Spectral gap of a quantum graph with 13 vertices and 18 wires

The wires are AG, BC, BD, CE, CK, DG, EF, FL, GH, GJ, HI, IJ, IM of length 1; AB, AF, AJ, BH, DE of length 3. The Hamiltonian is −d²/dx², with ψ continuous and outgoing slopes that add up to zero at each vertex, so λ₁ = 0. Bound the gap λ₂. Then enclose the next levels.

Bounds are rounded outwards (lower ones down, upper ones up). Percentages and ratios come from the printed bounds.

Cutting CK, FL or IM disconnects the graph, so rearrangement compares it only with an interval of the same length 28 (Nicaise): λ₂ ≥ π²/784 ≥ 0.0125.

From above, take ψ linear on each wire, with A = −2, B = 2, C = 7, D = 1, E = 10, F = 11, G = −5, H = −7, I = −10, J = −8, K = 8, L = 12, M = −11.

wire | ℓ | ∫ψ′² | ∫ψ | ∫ψ²
AB | 3 | 16/3 | 0 | 4
AF | 3 | 169/3 | 27/2 | 103
AG | 1 | 9 | −7/2 | 13
AJ | 3 | 12 | −15 | 84
BC | 1 | 25 | 9/2 | 67/3
BD | 1 | 1 | 3/2 | 7/3
BH | 3 | 27 | −15/2 | 39
CE | 1 | 9 | 17/2 | 73
CK | 1 | 1 | 15/2 | 169/3
DE | 3 | 27 | 33/2 | 111
DG | 1 | 36 | −2 | 7
EF | 1 | 1 | 21/2 | 331/3
FL | 1 | 1 | 23/2 | 397/3
GH | 1 | 4 | −6 | 109/3
GJ | 1 | 9 | −13/2 | 43
HI | 1 | 9 | −17/2 | 73
IJ | 1 | 4 | −9 | 244/3
IM | 1 | 1 | −21/2 | 331/3
all | 28 | 713/3 | 11/2 | 3305/3

With its mean removed, λ₂ ≤ (713/3)/(3305/3 − (11/2)²/28) = 79856/369797 ≤ 0.2160.

On all such functions, ∫ψ′² − 0.21∫ψ² has the diagonal (1.3, 2.107, 2.79, 1.983, 1.983, 1.983, 3.72, 1.983, 2.79, 1.983, 0.93, 0.93, 0.93) and the off-diagonals −1.035 for ℓ = 1 and −0.4383 for ℓ = 3. Of its pivots 1.30, 1.96, 2.24, 1.30, 1.14, 0.709, −1.01, 6.11, 2.61, 2.98, 0.450, 0.281, 0.035, one is negative, so these functions' gap exceeds 0.21. The rest of a general ψ vanishes at the vertices, adds its energy without a cross term, and costs at least π²/9. By Cauchy–Schwarz, 1/λ₂ ≤ 1/0.21 + 9/π², so λ₂ ≥ 0.1762. Dividing the wires into equal elements, the same two arguments give:

length | nodes | lower | upper | width/upper | time
1 | 23 | 0.2020 | 0.2063 | 2.1% | 2 ms
1/2 | 51 | 0.2026 | 0.2037 | 0.54% | 3 ms
1/4 | 107 | 0.20276 | 0.20303 | 0.13% | 6 ms
1/8 | 219 | 0.202800 | 0.202866 | 0.033% | 30 ms

On a wire of length ℓ, a solution of energy k² is fixed by its end values, which allows an exact count. The number of levels below k² is Σ⌊kℓ/π⌋ plus the number of negative Gaussian pivots of the vertex matrix with diagonal Σ cot kℓ and off-diagonals −1/sin kℓ.

Here every kℓ is below π, so only the pivots count.

k | pivots, A to M | count
0.45034 | 2.74, 4.20, 4.95, 2.78, 2.36, 1.17, −7.50, 8.35, 5.57, 5.62, 0.962, 0.582, 0.00013 | 1
0.45035 | 2.74, 4.20, 4.95, 2.78, 2.36, 1.17, −7.50, 8.35, 5.57, 5.62, 0.962, 0.582, −7.5×10⁻⁵ | 2

The count alone gives 0.2028061 ≤ λ₂ ≤ 0.2028152, and its lower bound is 16 times the first one.

The same count encloses the next levels, here beside Friedlander's lower bound (nπ/56)² and the levels ((n − 1)π/28)² of an interval, which are no bound in general.

n | Friedlander | interval | lower | upper
3 | 0.0283 | 0.0504 | 0.3671 | 0.3672
4 | 0.0503 | 0.113 | 0.5114 | 0.5116
5 | 0.0786 | 0.201 | 0.6635 | 0.6636
6 | 0.113 | 0.315 | 0.8058 | 0.8059
7 | 0.154 | 0.453 | 1.037 | 1.038
8 | 0.201 | 0.617 | 1.229 | 1.230
9 | 0.254 | 0.806 | 1.455 | 1.456
10 | 0.314 | 1.02 | 1.604 | 1.605
11 | 0.380 | 1.26 | 2.090 | 2.092
12 | 0.453 | 1.52 | 2.467 | 2.468